One electron on the bare nuclei of methane

The 5 nuclei of CH₄ are fixed by this idealized Z-matrix, in bohr and degrees:
C1
H2 C1 2.05
H3 C1 2.05 H2 109
H4 C1 2.05 H2 109 H3 120
H5 C1 2.05 H2 109 H3 −120
One nonrelativistic electron in ℝ³ has H = −½Δ − Σ Zᵢ/rᵢ in atomic units. We enclose the deepest levels of this ion, CH₄⁹⁺.

Bounds are rounded outwards (lower ones down, upper ones up). Percentages come from the printed numbers.

Near a nucleus Z, the other 4 attract by Φ + U₁ + U₂ + …, where the multipole Uₗ has the angular mean square (Mₗrˡ)²/(2l+1), so M₁ is the field. Its 1s level should be near e = −Z²/2 − Φ. Distances are shown rounded, but all sums use them unrounded.
C1: Φ = 4×1/2.05 ≈ 1.951, so e ≈ −19.951. The fields, 0.24 from H2, 0.24 from H3, 0.24 from H4 and 0.24 from H5, combine to M₁ = 0.0055; M₂ = 0.0027 and M₃ = 0.169.

Cutting space into disjoint balls and their exterior, with Neumann conditions, lowers every level. For a nucleus alone in a ball of radius d, the slopes of hydrogen's regular s and p solutions at Zd give floors, in units of Z²: C (d = 0.9) has its first two levels above −0.504×36 and −0.183×36; H (d = 0.7) has no level under −2.201. In C1's ball the others attract by at most Σ Z/(distance − 0.9) ≈ 4×1/1.15, which rounds up to 3.5. The exterior's potential is harmonic, so it is lowest on some ball's surface. For each ball, here are that attraction, the floors under its first two levels, and the floor under the potential on its surface.
ball | others | first | second | surface
C1 | 3.5 | −21.7 | −10.1 | −10.2
H2 (the worst H) | 5.6 | −7.9 | – | −7.1
So at most one level lies under ρ = −10.2, set by C1's surface, and the ground energy is at least −21.7, against −50 for the united atom.

With that count, Temple's lower bound lies about σ²/(−10.2 − e) under the energy of a trial function with variance σ². A plain 1s has σ² ≈ M₁²/Z² + 9M₂²/2Z⁴ + 45M₃²/Z⁶. The factor 1 + Σ Uₗ(1/(lZ²) + r/((l+1)Z)), over l ≤ L, cancels those multipoles and gains about 9M₁²/4Z⁴ + 15M₂²/2Z⁶ + 525M₃²/8Z⁸.
C1: σ² ≈ 0.0055²/36 + 0.0027²/288 + 0.169²/1037 ≈ 2.8×10⁻⁵, and with every remainder bounded it is at most 4.3×10⁻⁵, costing 4.3×10⁻⁵/9.75 = 4.4×10⁻⁶. Polarizing gains 5.3×10⁻⁸ + 1.2×10⁻⁹ + 1.1×10⁻⁶, and leaves σ² ≤ 4.2×10⁻⁵, 4.2×10⁻⁵, 5.8×10⁻⁶ for L = 1, 2, 3.

Temple's and Ritz's bounds take 70 ms of interval arithmetic. The table has the level's enclosure without polarization, its widths before rounding as L grows, and the best enclosure.
level | near | L=0 | widths at L=1, 2, 3 | best | width/Φ
1 | C1 | [−19.9512240, −19.9512194] | 4×10⁻⁶, 4×10⁻⁶, 9×10⁻⁷ | [−19.9512215, −19.9512205] | 5×10⁻⁵%

To more digits C1's e is in [−19.9512196, −19.9512195], so level 1 lies between 9.00×10⁻⁷ and 2.00×10⁻⁶ below it. The balls' −21.7 was 8.8% too low.